An exciton in one subband of a thick well in a magnetic field

The attraction v is the mean of 1/√(r² + z²) over a Gaussian separation z with standard deviation w = 1. In excitonic units the relative motion in the continuum plane has H = −½∇² + V, with V = −v + 0.0078125r² for equal masses and zero pseudomomentum in a field B = 0.25. Enclose E, the lowest level with angular momentum m = 0.

Bounds are rounded outwards (lower ones down, upper ones up), and coefficients so as to lower each tangent and raise the parabola. Gaps and percentages come from the printed numbers.

Near 0, v ≈ 0.7979 ln(2.119/r), and far out v ≈ 1/r − 0.5/r³. Since V ≥ −1/r, the Coulomb level with no nodes, n = 1/2, gives E ≥ −1²/(2·0.5²) = −2. V is convex in 1/r, so it lies above its tangent at r = 0.61, −0.425 − 0.4067/r. Hence E ≥ −0.425 − 0.4067²/(2·0.5²) ≥ −0.756. V is concave in r², so it lies below the parabola −0.854 + 0.1313r² that touches at r = 1.4. Its frequency is ω = √0.2626, so E ≤ −0.854 + ω ≤ −0.341.

The positive function ψ = (r + 0.62)^(0.6138) exp(−1.13r) has
  Hψ/ψ = V − 0.63845 + 0.07/r + 1.188594/(r + 0.62) + 0.11852478/(r + 0.62)².
Interval arithmetic shows that this exceeds −0.574 everywhere, so by Barta's theorem E does too.
Some values, each from the unrounded v:
r | r·v | V | tangent | parabola | Hψ/ψ
0.04 | 0.127 | −3.17 | −10.6 | −0.854 | 0.0157
0.1 | 0.244 | −2.44 | −4.49 | −0.853 | −0.502
0.3 | 0.479 | −1.59 | −1.78 | −0.842 | −0.568
0.6 | 0.663 | −1.10 | −1.10 | −0.807 | −0.570
0.9 | 0.765 | −0.844 | −0.877 | −0.748 | −0.571
1 | 0.790 | −0.782 | −0.832 | −0.723 | −0.571
2 | 0.913 | −0.425 | −0.628 | −0.329 | −0.558
3 | 0.954 | −0.248 | −0.561 | 0.328 | −0.526
6 | 0.987 | 0.117 | −0.493 | 3.87 | −0.328

Temple's E ≥ ⟨H⟩ − variance/(ρ − ⟨H⟩) needs a floor ρ under all but one level of m = 0. The tangent at r = 2.2, with n = 3/2, gives 0.061 − 0.9759²/(2·1.5²) ≥ −0.1507. That is used as ρ. The trial φ = (1 + 1.4r)exp(−1.4r) has Hφ = (1.96 − 1.372r)exp(−1.4r) + Vφ, so ⟨H⟩ ≈ 0.326667 − 0.897542 + 0.013287 = −0.557588, the first term being kinetic, with variance 0.00728. Subtracting 0.00728/0.407 gives E ≥ −0.576.

Lehmann's and Ritz's bounds from (1 + αr)exp(−αr), with a geometric sequence of α chosen afresh in each row. The moments (uncertified) are Ritz's, and the variance is that of the mixture with the highest Temple bound. Gaps are relative to the last ⟨v⟩.
functions | first α | ratio | ⟨r⟩ | ⟨v⟩ | variance | lower | upper | gap/⟨v⟩ | seconds, given the α
1 | 1.4 | – | 1.11 | 0.898 | 0.0073 | −0.576 | −0.557 | 0.022 | 0.04
2 | 1.2 | 3 | 1.25 | 0.845 | 0.0019 | −0.5633 | −0.5587 | 0.0053 | 0.03
3 | 1.2 | 2 | 1.21 | 0.860 | 0.0012 | −0.5621 | −0.5596 | 0.0029 | 0.03
5 | 0.6 | 2 | 1.19 | 0.864 | 2.0e-4 | −0.56047 | −0.55999 | 5.5e-4 | 0.05
8 | 0.9 | 1.5 | 1.19 | 0.865 | 4.3e-5 | −0.56015 | −0.56004 | 1.3e-4 | 0.07
12 | 0.5 | 1.5 | 1.19 | 0.865 | 7.1e-6 | −0.560065 | −0.560047 | 2.1e-5 | 0.1
17 | 1 | 1.3 | 1.19 | 0.865 | 1.2e-6 | −0.5600520 | −0.5600489 | 3.6e-6 | 0.2

So −0.5600520 ≤ E ≤ −0.5600489. Half of the variance comes from r < 0.095 with one function, and from r < 0.0011 with 17. Relative to ⟨v⟩, the earlier lower bounds fall short of the best upper one by 166% (Coulomb), 23% (tangent) and 1.6% (Barta).

Varying B:
B | tangent | parabola | lower | upper
0.0875 | −0.759 | −0.355 | −0.57405 | −0.57401
0.175 | −0.757 | −0.349 | −0.56807 | −0.56801
0.25 | −0.756 | −0.341 | −0.56006 | −0.56004
0.35 | −0.753 | −0.327 | −0.54590 | −0.54589
0.7 | −0.737 | −0.254 | −0.47290 | −0.47285